Temple's inequality for a three-term power-law potential in two dimensions

(a) A particle in two dimensions has H = −∇² + V with V = 2r² − 16/r + 4/r² (ħ²/2m = 1). E₀ is its lowest energy. Enclose E₀ from the mean and variance of H in simple states, with a proved bound on the next level.
(b) A particle in two dimensions has H = −∇² + V with V = 2r² − 16/r + 8/r² (ħ²/2m = 1). E₀ is its lowest energy with angular momentum ℓ = 1. The rest is as in (a).

Bounds are rounded outwards (lower ones down, upper ones up), ρ is rounded down, and energy variances are rounded up. Gaps and percentages come from the rounded numbers as printed.

(a) The ground state has no node, so work among radial states. Here ∇²ψ = ψ″ + ψ′/r, with weight r.

Let E₁ be the next level in this sector. The Kratzer potential V₀ = 4/r² − 20/r has levels eₙ = −400/(2n + 5)². Since
  r(V − V₀ − 6) = 2r³ − 6r + 4 = (r − 1)²(2r + 4) ≥ 0
min–max gives E₁ ≥ −400/49 + 6 = −106/49.

If E₁ ≥ ρ, then (H − E₀)(H − ρ) ≥ 0, so a state of mean energy η < ρ and variance σ² gives Temple's bounds η − σ²/(ρ − η) ≤ E₀ ≤ η. Take ρ = −7/3.

For ψ = φ = r² e^(−7r/2), (H + 49/4)ψ = (2r² + 3/(2r))φ. Averaging over the normalized φ², ⟨rⁿ⁺¹⟩/⟨rⁿ⟩ = (n + 6)/7, so ⟨1/r²⟩ = 49/20, ⟨1/r⟩ = 7/5, ⟨r⟩ = 6/7, ⟨r²⟩ = 6/7 and ⟨r⁴⟩ = 432/343. Then
  (ψ, (H + 49/4)ψ) = ⟨2r² + 3/(2r)⟩ = 12/7 + 21/10 = 267/70
  ‖(H + 49/4)ψ‖² = ⟨4r⁴ + 6r + 9/(4r²)⟩ = 1728/343 + 36/7 + 441/80 = 430623/27440
so η = −49/4 + 267/70 = −1181/140 and σ² = 430623/27440 − (267/70)² < 1.15. Thus E₀ ≥ −1181/140 − 1.15/(−7/3 + 1181/140) > −8.625.

So −8.625 ≤ E₀ ≤ −8.435, a gap of 2.7% of the zero-point energy (7.00). Numerically (uncertified) E₀ ≈ −8.5170. On the same scale the lower bound misses it by 1.5%, and the upper by 1.2%. By Eckart's inequality this state has a squared overlap of at least (ρ − η)/(ρ − E₀) ≥ (2563/420)/(−7/3 + 8.625) ≥ 0.969 with the true one.

(b) Writing ψ = re^(iθ)f(r) makes f a radial function in 4 dimensions, with ∇²f = f″ + 3f′/r and weight r³.

The Kratzer potential V₀ = 8/r² − 28/r has levels eₙ = −784/(2n + 7)². Since
  r(V − V₀ − 99/8) = 2r³ − 99r/8 + 12 = 2r(r − 3/2)² + 6(r − 45/32)² + 69/512 ≥ 0
min–max gives E₁ ≥ −784/81 + 99/8 = 1747/648.

Take ρ = 8/3.

For f = φ = r² e^(−3r), (H + 9)f = (2r² + 5/r)φ. Averaging over the normalized φ², ⟨rⁿ⁺¹⟩/⟨rⁿ⟩ = (n + 8)/6, so ⟨1/r²⟩ = 6/7, ⟨1/r⟩ = 6/7, ⟨r⟩ = 4/3, ⟨r²⟩ = 2 and ⟨r⁴⟩ = 55/9. Then
  (f, (H + 9)f) = ⟨2r² + 5/r⟩ = 4 + 30/7 = 58/7
  ‖(H + 9)f‖² = ⟨4r⁴ + 20r + 25/r²⟩ = 220/9 + 80/3 + 150/7 = 4570/63
so η = −9 + 58/7 = −5/7 and σ² = 4570/63 − (58/7)² = 1714/441. Thus E₀ ≥ −5/7 − (1714/441)/(8/3 + 5/7) = −397/213 > −1.864.

For f = (1 + 4r)φ with φ = r² e^(−4r), (H + 1)f = (8r³ + 2r² − 60r + 65 − 16/r)φ. Averaging over the normalized φ², ⟨rⁿ⁺¹⟩/⟨rⁿ⟩ = (n + 8)/8, so ⟨1/r²⟩ = 32/21, ⟨1/r⟩ = 8/7, ⟨r⟩ = 1, ⟨r²⟩ = 9/8, ⟨r³⟩ = 45/32, ⟨r⁴⟩ = 495/256, ⟨r⁵⟩ = 1485/512 and ⟨r⁶⟩ = 19305/4096. Then
  ‖f‖² = ⟨16r² + 8r + 1⟩ = 18 + 8 + 1 = 27
  (f, (H + 1)f) = ⟨32r⁴ + 16r³ − 238r² + 200r + 1 − 16/r⟩ = 495/8 + 45/2 − 1071/4 + 200 + 1 − 128/7 = −37/56
  ‖(H + 1)f‖² = ⟨64r⁶ + 32r⁵ − 956r⁴ + 800r³ + 3604r² − 7864r + 6145 − 2080/r + 256/r²⟩ = 19305/64 + 1485/16 − 118305/64 + 1125 + 8109/2 − 7864 + 6145 − 16640/7 + 8192/21 = 6515/336
so η = −1 + (−37/56)/27 = −1549/1512 and σ² = (6515/336)/27 − (37/1512)² < 0.718. Thus E₀ ≥ −1549/1512 − 0.718/(8/3 + 1549/1512) > −1.219.

So −1.219 ≤ E₀ ≤ −1.024, a gap of 3.7% of the height above the bottom of the well (5.24). Numerically (uncertified) E₀ ≈ −1.0716. On the same scale the lower bounds −1.864 and −1.219 miss it by 15% and 2.8%, and the upper bounds −0.714 and −1.024 by 6.8% and 0.91%. By Eckart's inequality the last state has a squared overlap of at least (ρ − η)/(ρ − E₀) ≥ (5581/1512)/(8/3 + 1.219) ≥ 0.949 with the true one.